Squares of spin sums for a Heisenberg magnet on a strip of three triangles

Site i has spin sᵢ and spin vector Sᵢ (ħ = 1). Enclose the lowest eigenvalue E₀ of
  (a) H = 5S₁·S₂ + 2S₁·S₃ + 3S₂·S₃ + 2S₂·S₄ + 3S₃·S₄ + 2S₃·S₅ + 5S₄·S₅, with all spins 1
  (b) H = 4S₁·S₂ + 4S₁·S₃ + S₂·S₃ + 2S₂·S₄ + 2S₃·S₄ + S₃·S₅ + 4S₄·S₅, with all spins 7/2
  (c) H = S₁·S₂ + 2S₁·S₃ + S₂·S₃ + 2S₂·S₄ + 2S₃·S₄ + S₃·S₅ + 2S₄·S₅, with all spins 5/2

Bounds are rounded outwards (lower ones down, upper ones up). Percentages come from the rounded numbers as printed, and those for product states are rounded up.

(a) Each Sᵢ² is a number, so any diagonal may be added to the matrix of couplings. The diagonal (5, 7, 5/2, 7, 5) makes it positive semidefinite:
  2H + 5S₁² + 7S₂² + (5/2)S₃² + 7S₄² + 5S₅² = (1/5)(5S₁ + 5S₂ + 2S₃)² + (1/2)(2S₂ + S₃ + 2S₄)² + (2/15)(3S₃ + 5S₄ + 5S₅)² + (5/3)(S₄ + S₅)².
So E₀ ≥ −[5·2 + 7·2 + (5/2)·2 + 7·2 + 5·2]/2 = −53/2 = −26.5. Not every square can vanish:
  (5S₁ + 5S₂ + 2S₃)² ≥ 8. With A = S₁ + S₂ and B = S₃ it equals 10(A + B)² + 15A² − 6B², which is least when A + B, A and B have the spins 1, 0 and 1.
  (2S₂ + S₃ + 2S₄)² ≥ 2. With A = S₂ + S₄ and B = S₃ it equals 2(A + B)² + 2A² − B², which is least when the spins are 1, 0 and 1.
  (3S₃ + 5S₄ + 5S₅)² ≥ 8. With A = S₃ and B = S₄ + S₅ it equals 15(A + B)² − 6A² + 10B², which is least when the spins are 0, 1 and 1.
This adds [(1/5)·8 + (1/2)·2 + (2/15)·8]/2, and E₀ ≥ −74/3 ≥ −24.6667.

For an upper bound, take coherent spins in a plane, with sites 1 to 5 at 0°, 210°, 120°, 0°, 210°. Each bond gives its coupling times sᵢsⱼ times a cosine. Leaving out any zeros, ⟨H⟩ = 5·(−√3/2) + 2·(−1/2) + 2·(−√3/2) + 3·(−1/2) + 5·(−√3/2) = −5/2 − 6√3 ≤ −12.8923. For classical vectors of lengths sᵢ the same identity gives H ≥ −53/4, so no product state is more than 2.8% deeper.

To do better, take the state with
  the singlets S₁·S₂ = S₄·S₅ = −2
  S₃ᶻ = 1
A bond between separate factors of the state gives ⟨Sᵢᶻ⟩⟨Sⱼᶻ⟩. This gives ⟨H⟩ = 5·(−2) + 5·(−2) = −20.

Hence −24.6667 ≤ E₀ ≤ −20, a gap of 23% of the trial energy's depth below the spectrum's mean (at 0). Numerically (uncertified) E₀ ≈ −21.4833, so the lower bound has 68% of the slack.

(b) The diagonal (8, 5, 4, 8, 3) makes the couplings positive semidefinite:
  2H + 8S₁² + 5S₂² + 4S₃² + 8S₄² + 3S₅² = 2(2S₁ + S₂ + S₃)² + (1/3)(3S₂ − S₃ + 2S₄)² + (1/3)(S₃ + 4S₄ + 3S₅)² + (4/3)(S₃ + S₄)².
So E₀ ≥ −[8·(63/4) + 5·(63/4) + 4·(63/4) + 8·(63/4) + 3·(63/4)]/2 = −441/2 = −220.5. Also
  (2S₁ + S₂ + S₃)² ≥ 7. With A = S₁ and B = S₂ + S₃ it equals 2(A + B)² + 2A² − B², which is least when the spins are 5/2, 7/2 and 6.
This adds [2·7]/2, and E₀ ≥ −427/2 = −213.5.

For an upper bound, take coherent spins in a plane, with sites 1 to 5 at 0°, 180°, 180°, 0°, 180°. Then ⟨H⟩ = 49·(−1) + 49·(−1) + 49/4 + (49/2)·(−1) + (49/2)·(−1) + 49/4 + 49·(−1) = −343/2 = −171.5. For classical vectors the same identity gives H ≥ −343/2, so this is a classical ground state.

To do better, take the state with
  S₁ + S₄ (spin 7) and S₂ + S₃ + S₅ (spin 21/2) coupled to spin 7/2 up, with scalar product −161/2 and ⟨S₁ᶻ⟩ = ⟨S₄ᶻ⟩ = −49/18, ⟨S₂ᶻ⟩ = ⟨S₃ᶻ⟩ = ⟨S₅ᶻ⟩ = 161/54
In a group of sites at its largest spin p, Sᵢ acts as sᵢ/p times the group's spin, and an inner bond gives sᵢsⱼ. The moments follow from a rule: if spins p and q are coupled to total spin S with Sᶻ = S, the first has the mean z component [S(S+1) + p(p+1) − q(q+1)]/(2S + 2). This gives ⟨H⟩ = 4·(−161/12) + 4·(−161/12) + 49/4 + 2·(−161/12) + 2·(−161/12) + 49/4 + 4·(−161/12) = −1141/6 ≤ −190.1666.

Hence −213.5 ≤ E₀ ≤ −190.1666, a gap of 12% of the trial energy's depth below the spectrum's mean (at 0). Numerically E₀ ≈ −195.0614, so the lower bound has 79% of the slack.

(c) The diagonal (5/2, 2, 5/2, 6, 3/2) makes the couplings positive semidefinite:
  2H + (5/2)S₁² + 2S₂² + (5/2)S₃² + 6S₄² + (3/2)S₅² = (1/6)(2S₃ + 4S₄ + 3S₅)² + (1/10)(5S₁ + 2S₂ + 4S₃)² + (2/15)(3S₂ + S₃ + 5S₄)² + (1/10)(−2S₂ + S₃)².
So E₀ ≥ −[(5/2)·(35/4) + 2·(35/4) + (5/2)·(35/4) + 6·(35/4) + (3/2)·(35/4)]/2 = −1015/16 = −63.4375. Also
  (−2S₂ + S₃)² ≥ 75/4. With A = S₂ and B = S₃ it equals −2(A + B)² + 6A² + 3B², which is least when the spins are 5, 5/2 and 5/2.
This adds [(1/10)·(75/4)]/2, and E₀ ≥ −125/2 = −62.5.

For an upper bound, take coherent spins in a plane, with sites 1 to 5 at 0°, 180°, 180°, 0°, 180°. Then ⟨H⟩ = (25/4)·(−1) + (25/2)·(−1) + 25/4 + (25/2)·(−1) + (25/2)·(−1) + 25/4 + (25/2)·(−1) = −175/4 = −43.75. For classical vectors the same identity gives H ≥ −725/16, so no product state is more than 3.6% deeper.

To do better, take the state with
  S₁ + S₄ (spin 5) and S₂ + S₃ + S₅ (spin 15/2) coupled to spin 5/2 up, with scalar product −85/2 and ⟨S₁ᶻ⟩ = ⟨S₄ᶻ⟩ = −25/14, ⟨S₂ᶻ⟩ = ⟨S₃ᶻ⟩ = ⟨S₅ᶻ⟩ = 85/42
This gives ⟨H⟩ = −85/12 + 2·(−85/12) + 25/4 + 2·(−85/12) + 2·(−85/12) + 25/4 + 2·(−85/12) = −205/4 = −51.25.

Hence −62.5 ≤ E₀ ≤ −51.25, a gap of 22% of the trial energy's depth below the spectrum's mean (at 0). Numerically E₀ ≈ −53.0583, so the lower bound has 84% of the slack.